A sum of squares for three coupled anharmonic coordinates

(a) A particle in three dimensions has H = −∇² + V with V = 2x⁴ + 4x²z² + 4y⁴ + y²z² + z⁴/2 + x²/2 (ħ²/2m = 1). E₀ is its lowest energy. Enclose E₀ between a sum of squares and a Gaussian.
(b) As in (a), with V = 2x⁴ + 4x²z² + 4y⁴ + y²z² + z⁴/2 + x².
(c) As in (a), with V = 2x⁴ + 4x²z² + 4y⁴ + y²z² + z⁴/2 + 9x².

Bounds are rounded outwards (lower ones down, upper ones up). Gaps and percentages come from the rounded numbers as printed.

(a) For any real vector field W, H = ΣAᵢ†Aᵢ + U with Aᵢ = ∂ᵢ + Wᵢ and U = V + div W − |W|². So E₀ ≥ min U.

W = (x, y, z) has div W = 3 and |W|² = x² + y² + z², so
  U = 2x⁴ + 4x²z² + 4y⁴ + y²z² + z⁴/2 − x²/2 − y² − z² + 3
    = 2(x² + z²/4 − 3/8)² + 4(y² + z²/8 − 1/8)² + (5/16)(z² − 4/5)² + 3x²z² + x² + 393/160
and E₀ ≥ 393/160 > 2.45.

W = (3x/2, 3y/2, z) has div W = 4 and |W|² = 9x²/4 + 9y²/4 + z², so
  U = 2x⁴ + 4x²z² + 4y⁴ + y²z² + z⁴/2 − 7x²/4 − 9y²/4 − z² + 4
    = 2(x² + z²/4 − 7/16)² + 4(y² + z²/8 − 9/32)² + (5/16)(z² − 9/20)² + 3x²z² + 259/80
and E₀ ≥ 259/80 > 3.23.

Upper bound. Let ψ² be Gaussian with variances (α, β, δ) and mean 0, so that its kinetic energy is 1/(4α) + 1/(4β) + 1/(4δ). Here ⟨V⟩ = 6α² + 4αδ + 12β² + βδ + 3δ²/2 + α/2. With α = 1/5, β = 1/5 and δ = 2/5, E₀ ≤ (5/4 + 5/4 + 5/8) + (6/25 + 8/25 + 12/25 + 2/25 + 6/25 + 1/10) = 917/200 < 4.59.

So 3.23 ≤ E₀ ≤ 4.59, a gap of 30% of the zero-point energy. Numerically (uncertified) E₀ ≈ 4.462. On the same scale the lower bounds 2.45 and 3.23 miss it by 45% and 28%, and the upper by 2.9%.

(b) W = (x, y, z) has div W = 3 and |W|² = x² + y² + z², so
  U = 2x⁴ + 4x²z² + 4y⁴ + y²z² + z⁴/2 − y² − z² + 3
    = 2(x² − y²/4)² + (31/8)(y² + 4z²/31 − 4/31)² + (27/62)(z² − 1)² + x²y² + 4x²z² + 5/2
and E₀ ≥ 5/2 = 2.5.

W = (5x/3, 5y/3, z) has div W = 13/3 and |W|² = 25x²/9 + 25y²/9 + z², so
  U = 2x⁴ + 4x²z² + 4y⁴ + y²z² + z⁴/2 − 16x²/9 − 25y²/9 − z² + 13/3
    = 2(x² + z²/4 − 4/9)² + 4(y² + z²/8 − 25/72)² + (5/16)(z² − 1/3)² + 3x²z² + 739/216
and E₀ ≥ 739/216 > 3.42.

Upper bound. Here ⟨V⟩ = 6α² + 4αδ + 12β² + βδ + 3δ²/2 + α. With α = 1/5, β = 1/5 and δ = 2/5, E₀ ≤ (5/4 + 5/4 + 5/8) + (6/25 + 8/25 + 12/25 + 2/25 + 6/25 + 1/5) = 937/200 < 4.69.

So 3.42 ≤ E₀ ≤ 4.69, a gap of 28% of the zero-point energy. Numerically (uncertified) E₀ ≈ 4.579. On the same scale the lower bounds 2.50 and 3.42 miss it by 45% and 25%, and the upper by 2.4%.

(c) W = (x, y, z) has div W = 3 and |W|² = x² + y² + z², so
  U = 2x⁴ + 4x²z² + 4y⁴ + y²z² + z⁴/2 + 8x² − y² − z² + 3
    = 2(x² − y²/2 − z²/4 + 1/4)² + (7/2)(y² + z²/14 − 1/14)² + (5/14)(z² − 1)² + 2x²y² + 5x²z² + 7x² + 5/2
and E₀ ≥ 5/2 = 2.5.

W = (13x/4, 7y/4, z) has div W = 6 and |W|² = 169x²/16 + 49y²/16 + z², so
  U = 2x⁴ + 4x²z² + 4y⁴ + y²z² + z⁴/2 − 25x²/16 − 49y²/16 − z² + 6
    = 2(x² + 5z²/12 − 25/64)² + 4(y² + z²/8 − 49/128)² + (13/144)(z² + 3/16)² + 7x²z²/3 + 1307/256
and E₀ ≥ 1307/256 > 5.10.

Upper bound. Here ⟨V⟩ = 6α² + 4αδ + 12β² + βδ + 3δ²/2 + 9α. With α = 3/20, β = 1/5 and δ = 2/5, E₀ ≤ (5/3 + 5/4 + 5/8) + (27/200 + 6/25 + 12/25 + 2/25 + 6/25 + 27/20) = 91/15 < 6.07.

So 5.10 ≤ E₀ ≤ 6.07, a gap of 16% of the zero-point energy. Numerically (uncertified) E₀ ≈ 6.000. On the same scale the lower bounds 2.50 and 5.10 miss it by 58% and 15%, and the upper by 1.2%.